Quantum bond vibrations in an acyclic C₁₄H₁₆ skeleton

In a Su–Schrieffer–Heeger model without Coulomb terms, 14 π electrons in all, each of spin ½, move on 14 carbon atoms, bonded along 1–2–3–4–5–6–7–8–9–10, 5–14, 6–13, 7–12, 8–11. The one-electron matrix h has −t on each of the 13 bonds, and each t is the coordinate of its own untruncated oscillator, with the potential (t − 1)²/κ and the quantum ω. In units of an unstrained bond's hopping, κ = 1 and ω = 0.05. Enclose the ground energy E, counted from the free oscillators' zero-point energy.

Bounds are rounded outwards (lower ones down, upper ones up), and both terms of a bond's energy are rounded so as to lower it. The tables' gaps come from the printed numbers.

At t = 1, det(x + h) = x¹⁴ − 13x¹² + 62x¹⁰ − 136x⁸ + 142x⁶ − 68x⁴ + 14x² − 1. The occupied Hückel levels are −2.254, −1.861, −1.518, −1.115, −0.711, −0.493, −0.402, which before rounding give −16.707. A Lewis structure that doubles 1–2, 3–4, 5–14, 6–13, 7–12, 8–11, 9–10, at t = 2, gives E ≤ −7·3 = −21.

At any geometry the electrons' energy is at least −tr|X|, with X = h − μ, and tr|X| ≤ tr(A + XA⁻¹X)/2 for every matrix A > 0. That is quadratic in the t's, so H lies above a set of softened harmonic oscillators. For μ = 0 and a diagonal A, each atom adds −A/2. A bond gains −ct², with c the mean of 1/A on its two atoms, and its ground energy is −c/(1 − κc) + (ω/2)(√(1 − κc) − 1).
A = 2.4, as in McClelland's bound, gives E ≥ −14·1.2 − 13(0.7143 + 0.006) = −26.1639. Better, take A = 1.8 on the six atoms with one bond, 2.5 on the four atoms with two bonds and 2.9 on the four atoms with three bonds:
two bonds of type 1–2: c = 43/90, 1 − κc = 47/90, energy −0.9149 − 0.007
four bonds of type 1–3: c = 235/522, 1 − κc = 287/522, energy −0.8189 − 0.0065
two bonds of type 2–2: c = 2/5, 1 − κc = 3/5, energy −0.6667 − 0.0057
two bonds of type 2–3: c = 54/145, 1 − κc = 91/145, energy −0.5935 − 0.0052
three bonds of type 3–3: c = 10/29, 1 − κc = 19/29, energy −0.5264 − 0.0048
So E ≥ −(6·1.8 + 4·2.5 + 4·2.9)/2 − 2·0.9219 − 4·0.8254 − 2·0.6724 − 2·0.5987 − 3·0.5312 = −25.4812.

From above, relaxing the bonds to t = 1 + κp, with p the bond order, moves the levels to −3.42, −2.99, −2.55, −2.03, −1.51, −1.16, −1.01, at an elastic cost of 6.420. From the unrounded levels, that determinant gives E ≤ −22.928, and mixing in states with one phonon and one electron–hole pair gives E ≤ −22.947 (30 ms). The unrounded levels' HOMO–LUMO gap goes from 0.805 to 2.010. The tables give upper minus lower bound relative to the upper bound's gain over Hückel, here 6.240. The choice A = |X|, with μ at the Fermi level, makes the inequality exact at one geometry. At the relaxed one its diagonal is 1.81, 2.28, 2.15, 2.12, 2.51, 2.49, 2.49, 2.50, 2.26, 1.85, 1.72, 1.73, 1.73, 1.70. The first two rows are worked above, and each later bound is a separate certificate with a full matrix A.
A | E ≥ | gap
a number | −26.1639 | 52%
by number of bonds | −25.4812 | 41%
|X| with every t ≈ 1.63 | −30.230 | 117%
|X| at the relaxed geometry | −23.035 | 1.4%
optimized (9 ms) | −23.034 | 1.4%

At the relaxed geometry the comparison potential touches the true one and is convex, so for classical nuclei that geometry is the global minimum (to 10⁻⁶ in energy). The optimized A leaves frequencies of 0.53, 0.57, 0.58, 0.59, 0.62, 0.65, 0.66, 0.72, 0.74, 0.76, 0.78, 0.79, 0.80 times ω. Against the determinant it loses 0.106, 0.33% of that in the potential's minimum and 99.67% in zero-point energy, while the phonon admixture gains 0.019. Uncertified:
bonds | Hückel p | relaxed t | mean t in the lower bound
1–2 | 0.87 | 1.94 | 1.93
2–3 | 0.48 | 1.35 | 1.35
3–4 | 0.80 | 1.89 | 1.88
4–5 | 0.45 | 1.33 | 1.34
5–6 | 0.37 | 1.29 | 1.29
5–14 | 0.81 | 1.89 | 1.89
6–7, 7–8 | 0.38 | 1.29 | 1.29
6–13, 7–12 | 0.84 | 1.91 | 1.90
8–9 | 0.41 | 1.31 | 1.31
8–11 | 0.83 | 1.90 | 1.90
9–10 | 0.91 | 1.95 | 1.95

one change | range of relaxed t | E ≥, relaxed A | E ≥, optimized A | E ≤ | gap
ω = 0.03 | as above | −22.992 | −22.992 | −22.939 | 0.85%
ω = 0.3 | as above | −23.565 | −23.553 | −23.034 | 8.2%
ω = 0.5 | as above | −23.990 | −23.956 | −23.096 | 13%
ω = 1 | as above | −25.051 | −24.926 | −23.225 | 26%
κ = 0.1 | 1.04 to 1.09 | −17.324 | −17.324 | −17.310 | 2.3%
κ = 0.2 | 1.07 to 1.18 | −17.945 | −17.945 | −17.919 | 2.1%
κ = 0.3 | 1.10 to 1.28 | −18.569 | −18.569 | −18.533 | 2.0%
κ = 1.2 | 1.33 to 2.15 | −24.336 | −24.336 | −24.239 | 1.3%
κ = 1.5 | 1.39 to 2.44 | −26.306 | −26.306 | −26.196 | 1.2%